Which of P, Q, G, T1 and T2 are needed: 6 electrons in 5 orbitals of triazene with its N1–N2–N3–H6 dihedral at 80°

Triazene (H₃N₃, SMILES NN=N, with its heavy atoms numbered from the left), turned about its N2–N3 bond so that the dihedral N1–N2–N3–H6 is 80° (from 0°). Bond lengths in Å: N1–N2 1.32; N2–N3 1.22. We keep 6 electrons in 5 localized RHF/def2-SVP orbitals, and freeze the other 18. Filled in the mean field: 1 = σ(N1–N2), 2 = sp(N2), 3 = p(N2) + sp(N3). Empty: 4 = π*(N1–N2–N3), 5 = σ*(N1–N2).

H = Σ h_pq E_pq + ½ Σ (pq|rs)(E_pq E_rs − δ_qr E_ps), where E_pq = a_p†a_q + b_p†b_q, and a and b annihilate up and down electrons. Our bounds are for this finite model, defined by these rounded integrals, with h_pq = h_qp, (pq|rs) = (qp|rs) = (rs|pq) and all others zero. Repulsion integrals under 6 were replaced by their mean field. All energies are in millihartree.
h11 = −3598, h22 = −3141, h33 = −2550, h44 = −2664, h55 = −2414, h12 = −187, h13 = 15, h14 = 6, h15 = 364, h23 = 79, h25 = 42, h34 = 248, h35 = 22, h45 = 35
(11|11) = 838, (11|22) = 520, (11|33) = 348, (11|44) = 514, (11|55) = 746, (22|22) = 787, (22|33) = 377, (22|44) = 550, (22|55) = 550, (33|33) = 585, (33|44) = 471, (33|55) = 368, (44|44) = 573, (44|55) = 533, (55|55) = 732
(12|12) = 25, (13|13) = 7, (14|14) = 21, (15|15) = 185, (23|23) = 15, (24|24) = 55, (25|25) = 37, (34|34) = 92, (35|35) = 11, (45|45) = 31
(11|12) = 14, (11|13) = −14, (11|14) = −6, (11|23) = 8, (11|25) = −46, (11|34) = −81, (22|12) = 31, (22|13) = 7, (22|15) = −133, (22|23) = −8, (22|34) = −96, (22|35) = −20, (22|45) = −6, (33|12) = −8, (33|15) = −65, (33|23) = −9, (33|25) = 17, (33|34) = 76, (33|35) = 10, (44|12) = 10, (44|15) = −92, (44|24) = −10, (44|34) = −31, (55|12) = 9, (55|13) = −9, (55|15) = −21, (55|25) = −30, (55|34) = −80
(12|15) = −16, (12|25) = −23, (12|34) = −9, (13|14) = −8, (13|24) = −8, (13|35) = −7, (13|45) = 10, (14|23) = −7, (14|24) = 16, (14|35) = 7, (14|45) = −18, (15|25) = −12, (15|34) = 26, (23|24) = −22, (23|25) = −8, (23|45) = 7, (24|34) = −10, (24|35) = 7, (24|45) = −17, (25|34) = 6, (34|45) = 7, (35|45) = −9

We want the energy E of the lowest singlet to within 0.7. In which order should the standard conditions be added, and which make others redundant? The variational 2-RDM (two-electron reduced density matrix) lower bound, or bootstrap, is a semidefinite program. Its unknowns are the one- and two-body moments (expectation values), and it minimizes ⟨H⟩ under conditions that the true state meets. The moments that it finds, the minimizer, need not be those of any state. They can be taken real, and averaged over spin rotations. They obey the sum rules ⟨N⟩ = 6, ⟨E_pq N⟩ = 6⟨E_pq⟩ and ⟨S²⟩ = 0, with ⟨b_p†a_q S₊⟩ = 0 since S₊ = Σ a_p†b_p annihilates a singlet. The usual conditions are ⟨O†O⟩ ≥ 0 for every O that removes two electrons (the P condition), adds two (Q) or moves one (G), and each splits into a singlet and a triplet block by the spin of O. We start with P alone. We leave aside doublet T2, which is by far the largest block. At each step we try several further conditions, and keep the cheapest that meets the target, or else the cheapest that gains at least nine tenths as much as the best.

For orbital 1, say, α1 = a1†a1, β1 = b1†b1, α1′ = 1 − α1, n1 = E11, m1 = 2 − n1, S1 is its spin, and z1, s1 and d1 project on zero, single and double occupation. A configuration lists the number of electrons in each orbital. The upper bound comes from a truncated configuration-interaction (CI) trial state, here CISD (up to two electrons moved from 22200), at −11509.970. Its main configurations, with their weights rounded down, are 22200 98.0%, 22020 0.83%, 02202 0.56%, 20220 0.27%, 22110 0.07%, 12111 0.05%. We build several such states with the help of full CI, which is affordable here, and pick one with a small error. Full CI also guides the search, by showing how much is left to gain. Numbers are computed in floating point unless they are called proved. Proved bounds are rounded outwards. Unproved energies and gains can be off by 1 in their last digit, as we round them so that they add up. Working uses the printed numbers, an expectation value given without working uses the unrounded moments, and a 0 may be a small number rounded.

Step 1. P alone gives −13731.215, which leaves a gap of 2221.245. We show a few of the moments, rounded, in units of 10⁻³. We mostly pick ones that differ a lot from the trial state's, or that a test below depends on.
moment | meaning | trial state | minimizer
m2 | holes in sp(N2) | 7 | 1554
z1 | σ(N1–N2) empty | 6 | −1634
z3 | orbital 3 empty | 8 | −1679
m1m3 | holes in σ(N1–N2) times holes in orbital 3 | 1 | 5245
S1·S3 | spin correlation of σ(N1–N2) and orbital 3 | 0 | −1773
E21 | an electron from σ(N1–N2) to sp(N2) | 2 | 823
E43 | an electron from orbital 3 to π*(N1–N2–N3) | −34 | 608
Against the trial state, the minimizer changes the terms of H that move no electrons by −1405.97. Among the others, it saves most on moving an electron from σ(N1–N2) to sp(N2) (−367.00), then an electron from orbital 3 to π*(N1–N2–N3) (−189.57), then an electron from sp(N2) to orbital 3 (−143.90).

To find the numbered tests, we scan thousands of simple inequalities at the minimizer, and pick a few that it breaks, favouring short ones with a large estimated gain.

(1) This tests a diagonal element of Q on σ(N1–N2), with u = a1†b1†.
⟨u†u⟩ = ⟨α1′β1′⟩ = ⟨z1⟩ = −1634, which is impossible. The trial state gives 5.8.

(2) This tests the spins and occupations of σ(N1–N2) and orbital 3 with the G operators u = a1†a3 and v = b1†b3.
⟨u†u⟩ = ⟨α1′α3⟩ = ⟨½ m1 − ¼ m1m3 − ⅓ S1·S3⟩ = ½(−691) − ¼(5245) − ⅓(−1773) ≈ −1066, which is already impossible
⟨v†v⟩ = ⟨β1′β3⟩ = ⟨½ m1 − ¼ m1m3 − ⅓ S1·S3⟩ = ½(−691) − ¼(5245) − ⅓(−1773) ≈ −1066, which is already impossible
⟨u†v⟩ = ⟨a1†b3†b1a3⟩ = ⟨−⅔ S1·S3⟩ = −⅔(−1773) = 1182
For O = u − v, ⟨O†O⟩ = −1066 + (−1066) − 2(1182) = −4496, which is impossible. The trial state gives 12.

Erdahl's T1 condition is ⟨O†O + OO†⟩ ≥ 0 for any sum O of products of three annihilators. The three-body terms cancel. T2 is like T1, but for products of a creator followed by two annihilators. Doublet or quartet limits O to that spin.
A condition's cost is its number of Lagrange multipliers: one for an equation or inequality, and r(r + 1)/2 for each spin block with r rows, which makes 1000 for P, Q and G. Its least eigenvalue is that of its matrix at the current minimizer, in the moments' units, with a row for each distinct product of operators. Its gain is the rise in the bound when we add it and solve again.
condition | cost | least eigenvalue | gain
singlet Q | 120 | −1979 | 2137.929
triplet Q | 55 | −500 | 1121.140
singlet G | 325 | −5954 | 2200.250
triplet G | 325 | −2978 | 2178.481
doublet T1 | 820 | −1988 | 2096.723
quartet T1 | 55 | −500 | 1121.140
quartet T2 | 1275 | −2978 | 2208.137
We keep singlet Q, and the gap falls to 83.316.

Step 2.
moment | meaning | trial state | minimizer
d5 | σ*(N1–N2) doubly occupied | 6 | 54
n5 | electrons in σ*(N1–N2) | 14 | 88
E51 | an electron from σ(N1–N2) to σ*(N1–N2) | 2 | 5
E51m2 | an electron from σ(N1–N2) to σ*(N1–N2), times holes in sp(N2) | 0 | −445
E52E21 | electrons from sp(N2) to σ*(N1–N2) and from σ(N1–N2) to sp(N2) | 0 | −433
With K = n4 + n5 electrons excited, ⟨K(K − 1)⟩/⟨K⟩ would be 1 for double excitations alone. It is 0.98 in the trial state and 1.81 in the minimizer, whose excitations come in larger bunches.

(3) This tests the amplitude for moving an electron from σ(N1–N2) to σ*(N1–N2) with the Q operators u = a1†b2†, v = b1†a5† and w = a2†b5†.
⟨u†u⟩ = ⟨α1′β2′⟩ = ⟨¼ m1m2 − ⅓ S1·S2⟩ = ¼(11) − ⅓(−10) ≈ 6.1
⟨v†v⟩ = ⟨β1′α5′⟩ = ⟨½ m1 − ¼ m1n5 − ⅓ S1·S5⟩ = ½(56) − ¼(127) − ⅓(−4) ≈ −2.4, which is already impossible
⟨w†w⟩ = ⟨α2′β5′⟩ = ⟨½ m2 − ¼ m2n5 − ⅓ S2·S5⟩ = ½(51) − ¼(81) − ⅓(2) ≈ 4.6
⟨u†v⟩ = ⟨−a5†b1†b2a1⟩ = ⟨⅙ E52m1 − ⅓ E51E12⟩ = ⅙(−397) − ⅓(−399) ≈ 67
⟨u†w⟩ = ⟨a2†b5†b2a1⟩ = ⟨−⅙ E51m2 + ⅓ E52E21⟩ = −⅙(−445) + ⅓(−433) ≈ −70
⟨v†w⟩ = ⟨−a2†b5†b1a5⟩ = ⟨−⅙ E21n5 − ⅓ E51E25⟩ = −⅙(−32) − ⅓(63) ≈ −15.7
For O = u − v + w, ⟨O†O⟩ = 6.1 + (−2.4) + 4.6 − 2(67) + 2(−70) − 2(−15.7) ≈ −234, which is impossible. The trial state gives 3.4.

(4) This tests the amplitude for moving an electron from σ(N1–N2) to σ*(N1–N2) with the G operators u = a1†a2, v = a1†a5 and w = α2′.
⟨u†u⟩ = ⟨α1′α2⟩ = ⟨½ m1 − ¼ m1m2 − ⅓ S1·S2⟩ = ½(56) − ¼(11) − ⅓(−10) ≈ 28.6
⟨v†v⟩ = ⟨α1′α5⟩ = ⟨¼ m1n5 − ⅓ S1·S5⟩ = ¼(127) − ⅓(−4) ≈ 33
⟨w†w⟩ = ⟨α2′⟩ = ⟨½ m2⟩ = ½(51) = 25.5
⟨u†v⟩ = ⟨a5†a2α1′⟩ = ⟨⅙ E52m1 + ⅙ E51E12⟩ = ⅙(−397) + ⅙(−399) ≈ −133
⟨u†w⟩ = ⟨a2†a1⟩ = ⟨½ E21⟩ = ½(32) = 16
⟨v†w⟩ = ⟨a5†a1α2′⟩ = ⟨⅙ E51m2 + ⅙ E52E21⟩ = ⅙(−445) + ⅙(−433) ≈ −146
For O = u + v + w, ⟨O†O⟩ = 28.6 + 33 + 25.5 + 2(−133) + 2(16) + 2(−146) ≈ −439, which is impossible. The trial state gives 17.6.

condition | cost | least eigenvalue | gain
triplet Q | 55 | −209 | 60.788
singlet G | 325 | −413 | 76.100
triplet G | 325 | −134 | 67.023
doublet T1 | 820 | −258 | 80.025
quartet T1 | 55 | −209 | 60.788
quartet T2 | 1275 | −301 | 81.741
We keep singlet G, and the gap falls to 7.216.

Step 3. The unit is now 10⁻⁴.
moment | meaning | trial state | minimizer
z1 | σ(N1–N2) empty | 58 | 95
m1n5 | holes in σ(N1–N2) times electrons in σ*(N1–N2) | 240 | 344
m3n5 | holes in orbital 3 times electrons in σ*(N1–N2) | 7 | 165
n4n5 | electrons in π*(N1–N2–N3) times electrons in σ*(N1–N2) | 6 | 223
E51² | a pair from σ(N1–N2) to σ*(N1–N2) | −1495 | −1945
⟨K(K − 1)⟩/⟨K⟩ is 2.21, against 0.98 in the trial state.

(5) The spin of σ*(N1–N2) can couple to σ(N1–N2) only while that holds one electron, and S1·S5 is −¾ in a singlet and ¼ in a triplet. So S1·S5 ≥ −¾ s1.
⟨¾ s1 + S1·S5⟩ = ¾(−52) + (−17) = −56, which is impossible. The trial state gives 3.9.

(6) This tests the spins and occupations of σ(N1–N2) and σ*(N1–N2) with the Q operators u = a1†b5† and v = b1†a5†.
⟨u†u⟩ = ⟨α1′β5′⟩ = ⟨½ m1 − ¼ m1n5 − ⅓ S1·S5⟩ = ½(139) − ¼(344) − ⅓(−17) ≈ −10.8, which is already impossible
⟨v†v⟩ = ⟨β1′α5′⟩ = ⟨½ m1 − ¼ m1n5 − ⅓ S1·S5⟩ = ½(139) − ¼(344) − ⅓(−17) ≈ −10.8, which is already impossible
⟨u†v⟩ = ⟨−a1†b5†b1a5⟩ = ⟨⅔ S1·S5⟩ = ⅔(−17) ≈ −11.3
For O = u + v, ⟨O†O⟩ = −10.8 + (−10.8) + 2(−11.3) ≈ −44, which is impossible. The trial state gives 2.2.

condition | cost | least eigenvalue | gain
triplet Q | 55 | −24 | 2.984
triplet G | 325 | −75 | 4.987
doublet T1 | 820 | −73 | 6.289
quartet T1 | 55 | −24 | 2.984
quartet T2 | 1275 | −91 | 6.761
We keep quartet T2, and the gap falls to 0.455.

That meets the target. Have later blocks made earlier ones redundant? We try without each, as long as one of P, Q and G stays whole to keep the moments bounded.
without | cost saved | gap
singlet Q | 120 | 1.373
singlet G | 325 | 1.575
quartet T2 | 1275 | 7.216
The target needs each of these.

T2′ extends T2 by letting each of its two squares add its own single annihilators, on any of the same orbitals, to O.
We are left with singlet P, triplet P, singlet Q, singlet G and quartet T2, which cost 1895 and leave 0.455. For comparison, P, Q and G leave 1.600, and all nine blocks leave 0.375. Adding all of T2′ to those, at a cost of 10455, would leave 0.331.

For the conditions that we kept, the Lagrange multipliers write H as a constant plus terms with nonnegative expectation values (a sum-of-squares certificate, too long to print). Rounding them and the trial state, checking in exact arithmetic and rounding the result outwards proves −11510.426 ≤ E ≤ −11509.969.
Evaluating the certificate in the trial state shows where the remaining gap is, rounded so as to add up: 0.075 in singlet P, 0.170 in singlet Q, 0.090 in singlet G and 0.120 in quartet T2. The other condition has under 0.001. Full CI gives −11510.298, so 0.328 of the gap is the trial state's own error.